Bounds on the addition energy of a 12-site piece of the triangular lattice in the extended Hubbard model

The sites, with one orbital each, lie on a triangular grid:

   1   2   3
 4   5   6
   7       8   9
10  11      12

The 18 nearest-neighbour bonds are 1–2–3, 4–5–6, 8–9, 10–11, 1–4, 1–5, 2–5, 2–6, 3–6, 4–7, 5–7, 6–8, 7–10, 7–11, 8–12 and 9–12. The Hamiltonian is H = −t Σ hᵢⱼ + U Σ nᵢ↑nᵢ↓ + V Σ (nᵢ − 1)(nⱼ − 1), where hᵢⱼ = Σσ (c†ᵢσ cⱼσ + h.c.) hops along a bond. Here t = 1, U = 4 and V = 1.5 on the bonds, so energies are in units of t.

E(N) is the lowest energy of this finite lattice model with N electrons and any spin. We bound Δ = E(14) + E(12) − 2E(13).

Bounds are rounded outwards (lower ones down, upper ones up). Differences and percentages come from the printed numbers.

The one-electron levels are −3.5092, −2.3022, −1.9356, −1.1757, 0.0898, 0.4767, 0.8336, 1 (twice), 1.5820, 1.7987 and 2.1419, so 13 free electrons leave an open shell, with one in the orbital at 0.8336. Site by site, the frontier orbital is (0.38, −0.25, 0.17, 0.38, −0.45, 0.11, −0.25, 0.44, −0.24, 0.14, 0.14, −0.24) at 0.8336. The interaction alone is least for occupations such as 111111111111, 211111111111 and 211102211111, with 12, 13 and 14 electrons.

energy | N = 12 | N = 13 | N = 14 | second difference
free electrons | −16.7124 | −15.8788 | −15.0452 | 0.0000
least interaction energy | 0 | 4 | 7.5 | −0.5
best determinant found (upper bounds) | −8.592 | −5.911 | −2.398 | 0.832
Lanczos vector (upper bounds) | −9.841 | −6.762 | −3.166 | 0.517

The Lanczos vectors have spins 0, 1/2 and 1. To prove Δ > 0, lower bounds on E(12) and E(14) must add up to more than 2×(−6.762) = −13.524. For each N we minimize ⟨H⟩ over moments for which ⟨A†B⟩ is a positive semidefinite matrix and ⟨A†(Σnᵢ − N)⟩ = 0, averaging over the four permutations of the sites that preserve H, and verify the dual solution in interval arithmetic. For N = 13 every multiplet has a member with total Sᶻ = ½, so that is fixed too. Rung 0 draws A and B from 1, cᵢσ, nᵢ, nᵢ↑nᵢ↓, cᵢ↑cᵢ↓ and the spins Sᵢ, and each later rung adds a family, all together with adjoints, spin-rotated images and i ↔ j.

rung | added | most moments | seconds | E(12) ≥ | E(13) ≥ | E(14) ≥ | Δ ≥ | Δ ≤
0 | – | 635 | 0.4 | −16.140 | −12.601 | −8.205 | −10.821 | 12.195
1 | nᵢ↓cᵢ↑ on the 12 sites | 913 | 0.6 | −13.675 | −10.714 | −7.022 | −7.173 | 8.421
2 | c†ᵢσ cⱼσ′ and cᵢσ cⱼσ′ on the 18 bonds | 3527 | 16 | −11.143 | −8.213 | −4.610 | −2.229 | 3.419

No rung decides the sign of Δ, which the trial states put at 0.517. The last brackets on the three energies are 1.302, 1.451 and 1.444 wide, which makes that on Δ 5.648 wide, or 1092% of the trial states' |Δ|.

Rung 1 gives these bounds when it is told less about the sector.

rung 1 with | E(12) ≥ | E(13) ≥ | E(14) ≥ | Δ ≥ | Δ ≤
no condition on Sᶻ | −13.675 | −10.763 | −7.022 | −7.173 | 8.519
only ⟨Σnᵢ⟩ = N | −13.686 | −10.774 | −7.034 | −7.196 | 8.541

These are some of the last rung's uncertified moments, with the symmetry-averaged trial states' in brackets.

moment | N = 12 | N = 13 | N = 14
⟨n₁⟩ | 1.083 (1.225) | 1.139 (1.273) | 1.216 (1.198)
⟨n₂⟩ | 0.964 (0.962) | 1.015 (0.996) | 1.056 (1.021)
⟨n₃⟩ | 1.069 (1.096) | 1.153 (1.271) | 1.276 (1.297)
⟨n₄⟩ | 1.007 (0.897) | 1.121 (1.095) | 1.223 (1.238)
⟨n₅⟩ | 0.906 (0.751) | 0.986 (0.980) | 1.061 (1.040)
⟨n₆⟩ | 1.039 (1.097) | 1.084 (1.058) | 1.126 (1.137)
⟨n₇⟩ | 1.004 (1.147) | 1.006 (1.210) | 1.019 (0.955)
Σ⟨nᵢ↑nᵢ↓⟩ | 1.681 (1.989) | 2.172 (2.465) | 2.863 (3.157)

Around other electron numbers, rung 2 gives:

N | E(N) ≥ | E(N) ≤ | Δ ≥ | trial Δ | Δ ≤
9 | −14.963 | −14.274 | – | – | –
10 | −14.620 | −13.576 | −0.997 | 0.796 | 2.884
11 | −13.186 | −12.082 | −1.599 | 0.747 | 2.955
12 | −11.143 | −9.841 | −1.717 | 0.838 | 3.442
13 | −8.213 | −6.762 | −2.229 | 0.517 | 3.419
14 | −4.610 | −3.166 | −2.022 | 0.512 | 3.400
15 | −0.141 | 0.942 | −1.357 | 0.883 | 3.049
16 | 5.137 | 5.933 | −0.810 | 1.008 | 2.600
17 | 11.197 | 11.932 | – | – | –